Local energies for the spin-1 XXZ model on a graph of six sites and eleven bonds

The bonds ⟨ij⟩ are 1–2, 2–3, 2–4, 2–5, 2–6, 3–4, 3–5, 3–6, 4–5, 4–6, 5–6. H = Σ J [Δ SᵢᶻSⱼᶻ − SᵢˣSⱼˣ − SᵢʸSⱼʸ], in the sector whose total Sᶻ is N below its maximum. Enclose the lowest eigenvalue E₀ for
  (a) N = 6; J = 2; Δ = 1
  (b) N = 6; J = 2; Δ = 0

Bounds are rounded outwards (lower ones down, upper ones up). Percentages come from the rounded numbers as printed.

(a) Label each site by its number m of steps down from Sᶻ = 1, and write each coefficient as ψ times the root of the product of the binomial coefficients C(2, m). No off-diagonal element is positive, so by Perron–Frobenius some ground state is nonnegative and has every symmetry. Up to the site permutations (3 4 5 6) and (3 4), and flipping all spins, the amplitudes (with their weights) are ψ₁ on 222000 (8), ψ₂ on 221100 (48), ψ₃ on 212100 (96), ψ₄ on 211110 (128), ψ₅ on 202200 (12), ψ₆ on 202110 (96), ψ₇ on 201111 (32), ψ₈ on 122100 (96), ψ₉ on 121110 (128), ψ₁₀ on 112200 (24), ψ₁₁ on 112110 (192), ψ₁₂ on 111111 (64). The weight w counts the configurations that share an amplitude, times that product. H is symmetric for the squared norm Σ wψ², and ⟨H⟩ = Σ wψ(Hψ)/Σ wψ². On the amplitudes, H acts as
  (Hψ)₁ = −2ψ₁ − 12ψ₂ − 12ψ₃
  (Hψ)₂ = −2ψ₁ − 8ψ₂ − 4ψ₃ − 8ψ₄
  (Hψ)₃ = −ψ₁ − 2ψ₂ − 8ψ₃ − 8ψ₄ − ψ₅ − 4ψ₆ − 2ψ₈
  (Hψ)₄ = −3ψ₂ − 6ψ₃ − 6ψ₄ − 3ψ₆ − 2ψ₇ − 2ψ₉
  (Hψ)₅ = −8ψ₃ − 6ψ₅ − 16ψ₆ − 4ψ₁₀
  (Hψ)₆ = −4ψ₃ − 4ψ₄ − 2ψ₅ − 12ψ₆ − 4ψ₇ − 4ψ₁₁
  (Hψ)₇ = −8ψ₄ − 12ψ₆ − 2ψ₇ − 4ψ₁₂
  (Hψ)₈ = −2ψ₃ − 10ψ₈ − 8ψ₉ − 2ψ₁₀ − 8ψ₁₁
  (Hψ)₉ = −2ψ₄ − 6ψ₈ − 8ψ₉ − 6ψ₁₁ − 4ψ₁₂
  (Hψ)₁₀ = −2ψ₅ − 8ψ₈ − 4ψ₁₀ − 16ψ₁₁
  (Hψ)₁₁ = −2ψ₆ − 4ψ₈ − 4ψ₉ − 2ψ₁₀ − 10ψ₁₁ − 4ψ₁₂
  (Hψ)₁₂ = −2ψ₇ − 8ψ₉ − 12ψ₁₁
The row sums are −26, −22, −26, −22, −34, −30, −26, −30, −26, −30, −26, −22, so E₀ ≥ −34 (Gershgorin).

For any positive ψ, the lowest level is a weighted average of the entry-by-entry ratios Hψ/ψ, as the overlap of ψ with that nonnegative ground state shows. So the least ratio is a lower bound (Barta), while ⟨H⟩ is an upper bound. ψ = (4, 3, 4, 3, 6, 5, 4, 5, 4, 5, 4, 4) gives Hψ = (−92, −72, −102, −82, −168, −132, −108, −132, −108, −136, −112, −88), with ratios of about −23, −24, −25.5, −27.33, −28, −26.4, −27, −26.4, −27, −27.2, −28, −22. The least gives E₀ ≥ −28, and ⟨H⟩ = (−2944 − 10368 − 39168 − 31488 − 12096 − 63360 − 13824 − 63360 − 55296 − 16320 − 86016 − 22528)/(128 + 432 + 1536 + 1152 + 432 + 2400 + 512 + 2400 + 2048 + 600 + 3072 + 1024) ≤ −26.4850.

ψ = (10, 8, 11, 9, 19, 15, 12, 16, 13, 17, 14, 11) gives Hψ = (−248, −200, −297, −239, −510, −402, −320, −432, −346, −458, −364, −296), with ratios of about −24.8, −25, −27, −26.56, −26.84, −26.8, −26.67, −27, −26.62, −26.94, −26, −26.91. The least gives E₀ ≥ −27, and ⟨H⟩ = (−19840 − 76800 − 313632 − 275328 − 116280 − 578880 − 122880 − 663552 − 575744 − 186864 − 978432 − 208384)/(800 + 3072 + 11616 + 10368 + 4332 + 21600 + 4608 + 24576 + 21632 + 6936 + 37632 + 7744) ≤ −26.5732.

Hence −27 ≤ E₀ ≤ −26.5732, a gap of 2.1% of the trial energy's depth below the best unsymmetrized configuration (at −6). Numerically (uncertified) E₀ ≈ −26.5836, so the lower bound has 98% of the slack.

(b) Now
  (Hψ)₁ = −12ψ₂ − 12ψ₃
  (Hψ)₂ = −2ψ₁ − 8ψ₂ − 4ψ₃ − 8ψ₄
  (Hψ)₃ = −ψ₁ − 2ψ₂ − 6ψ₃ − 8ψ₄ − ψ₅ − 4ψ₆ − 2ψ₈
  (Hψ)₄ = −3ψ₂ − 6ψ₃ − 6ψ₄ − 3ψ₆ − 2ψ₇ − 2ψ₉
  (Hψ)₅ = −8ψ₃ − 16ψ₆ − 4ψ₁₀
  (Hψ)₆ = −4ψ₃ − 4ψ₄ − 2ψ₅ − 8ψ₆ − 4ψ₇ − 4ψ₁₁
  (Hψ)₇ = −8ψ₄ − 12ψ₆ − 4ψ₁₂
  (Hψ)₈ = −2ψ₃ − 6ψ₈ − 8ψ₉ − 2ψ₁₀ − 8ψ₁₁
  (Hψ)₉ = −2ψ₄ − 6ψ₈ − 6ψ₉ − 6ψ₁₁ − 4ψ₁₂
  (Hψ)₁₀ = −2ψ₅ − 8ψ₈ − 16ψ₁₁
  (Hψ)₁₁ = −2ψ₆ − 4ψ₈ − 4ψ₉ − 2ψ₁₀ − 8ψ₁₁ − 4ψ₁₂
  (Hψ)₁₂ = −2ψ₇ − 8ψ₉ − 12ψ₁₁
The row sums are −24, −22, −24, −22, −28, −26, −24, −26, −24, −26, −24, −22, so E₀ ≥ −28.

ψ = (5, 4, 5, 4, 6, 5, 5, 6, 5, 6, 5, 5) gives Hψ = (−108, −94, −113, −101, −144, −128, −112, −138, −124, −140, −126, −110), with ratios of about −21.6, −23.5, −22.6, −25.25, −24, −25.6, −22.4, −23, −24.8, −23.33, −25.2, −22. The least gives E₀ ≥ −128/5 = −25.6, and ⟨H⟩ = (−4320 − 18048 − 54240 − 51712 − 10368 − 61440 − 17920 − 79488 − 79360 − 20160 − 120960 − 35200)/(200 + 768 + 2400 + 2048 + 432 + 2400 + 800 + 3456 + 3200 + 864 + 4800 + 1600) ≤ −24.0863.

ψ = (9, 8, 10, 9, 14, 12, 11, 13, 12, 14, 12, 11) gives Hψ = (−216, −194, −245, −220, −328, −292, −260, −318, −284, −324, −292, −262), with ratios of about −24, −24.25, −24.5, −24.44, −23.43, −24.33, −23.64, −24.46, −23.67, −23.14, −24.33, −23.82. The least gives E₀ ≥ −49/2 = −24.5, and ⟨H⟩ = (−15552 − 74496 − 235200 − 253440 − 55104 − 336384 − 91520 − 396864 − 436224 − 108864 − 672768 − 184448)/(648 + 3072 + 9600 + 10368 + 2352 + 13824 + 3872 + 16224 + 18432 + 4704 + 27648 + 7744) ≤ −24.1447.

Hence −24.5 ≤ E₀ ≤ −24.1447, a gap of 1.5% of the trial energy's depth below the best unsymmetrized configuration (at 0). Numerically E₀ ≈ −24.1526, so the lower bound has 98% of the slack.